Energy bounds for the spin-1 Heisenberg chain with bonds from the substitution A → AB, B → AAAA

An infinite chain has spins Sₙ of length 1 (ħ = 1). A bond of type A adds −2 Sₙ·Sₙ₊₁ to H, and one of type B adds Sₙ·Sₙ₊₁. The letters are those of the infinite word that A → AB, B → AAAA generates. Bound the ground-state energy per site, e.

Bounds are rounded outwards (lower ones down, upper ones up). Gaps come from the printed bounds.

The word begins ABAAAAABABABABABAAAAABAA. The letter counts transform by [[1, 4], [1, 0]], with leading eigenvalue (1 + √17)/2, so A and B have frequencies (7 − √17)/4 and (−3 + √17)/4. Counting longer words in the substituted ones gives theirs likewise. Share each term equally among the windows of three spins that hold it. H is the sum of the windows' operators, so e is at least the mean of their lowest levels.

bonds | frequency | operator | lowest level
AA | (5 − √17)/2 | −S₁·S₂ − S₂·S₃ | −2
AB | (−3 + √17)/4 | −S₁·S₂ + 0.5 S₂·S₃ | −1.7924
BA | (−3 + √17)/4 | 0.5 S₁·S₂ − S₂·S₃ | −1.7924

So e ≥ −1.8835.

On four spins equal shares give −1.8812. Shares may depend on the word, if they still add up along the chain. These optimized and rounded ones do better:

bonds | frequency | operator | lowest level
AAA | (15 − 3√17)/8 | −0.5 S₁·S₂ − S₂·S₃ − 0.5 S₃·S₄ | −2
AAB | (5 − √17)/8 | −0.5 S₁·S₂ − 1.5 S₂·S₃ + 0.5 S₃·S₄ | −2.7432
ABA | (−3 + √17)/4 | 0 | 0
BAA | (5 − √17)/8 | 0.5 S₁·S₂ − 1.5 S₂·S₃ − 0.5 S₃·S₄ | −2.7432
BAB | (−11 + 3√17)/8 | 0.5 S₁·S₂ − 2 S₂·S₃ + 0.5 S₃·S₄ | −3.5849

So e ≥ −1.8727.

On five spins equal shares give −1.8532. These optimized and rounded ones do better:

bonds | frequency | operator | lowest level
AAAA | (5 − √17)/4 | −0.1 S₁·S₂ − 0.9 S₂·S₃ − 0.9 S₃·S₄ − 0.1 S₄·S₅ | −2
AAAB | (5 − √17)/8 | −0.1 S₁·S₂ − 0.45 S₂·S₃ − 0.55 S₃·S₄ + 0.15 S₄·S₅ | −1.3142
AABA | (5 − √17)/8 | −0.55 S₁·S₂ − S₂·S₃ + 0.35 S₃·S₄ − 0.35 S₄·S₅ | −2.4044
ABAA | (5 − √17)/8 | −0.35 S₁·S₂ + 0.35 S₂·S₃ − S₃·S₄ − 0.55 S₄·S₅ | −2.4044
ABAB | (−11 + 3√17)/8 | −0.35 S₁·S₂ + 0.35 S₂·S₃ − 0.65 S₃·S₄ + 0.15 S₄·S₅ | −1.7295
BAAA | (5 − √17)/8 | 0.15 S₁·S₂ − 0.55 S₂·S₃ − 0.45 S₃·S₄ − 0.1 S₄·S₅ | −1.3142
BABA | (−11 + 3√17)/8 | 0.15 S₁·S₂ − 0.65 S₂·S₃ + 0.35 S₃·S₄ − 0.35 S₄·S₅ | −1.7295

So e ≥ −1.8458.

From above, cut the chain into blocks in symmetrized ground states, so that cut bonds average to zero. For example, open blocks have ground energies −2.000 for A, −2.000 for B, −6.000 for AAA, −5.507 for AAB, −5.547 for ABA and −5.292 for BAB. Optimized cuts give e ≤ −0.99999 for blocks of up to 2 spins, −1.436 for 4, −1.576 for 6, −1.622 for 8 and −1.665 for 10. With up to six, the main blocks are AAAAA (54% of the spins), ABABA (24%) and ABA (11%). After 7 substitutions A and B become blocks of 622 and 984 spins that tile the chain with the frequencies of A and B. On them, matrix-product states of bond dimension 16 have energies of at most −1122.11 and −1792.25, so the mean energy over the mean length gives e ≤ −1.810.

In the optimized lower bounds below, each window may pass to the next any operator on their common spins, which can beat the shares printed above. A gap is the distance to −1.810, as a fraction of |e| ≈ 1.810.

spins | words | equal shares | gap | optimized | gap | time
3 | 3 | −1.8835 | 4.1% | −1.8835 | 4.1% | 0.1 s
4 | 5 | −1.8812 | 3.9% | −1.8727 | 3.5% | 0.3 s
5 | 7 | −1.8532 | 2.4% | −1.845 | 1.9% | 0.8 s
6 | 10 | −1.847 | 2.0% | −1.832 | 1.2% | 5 s

Hence −1.832 ≤ e ≤ −1.810. The lower bound comes from the optimized windows of six spins in this table, by a separate certificate that is not printed.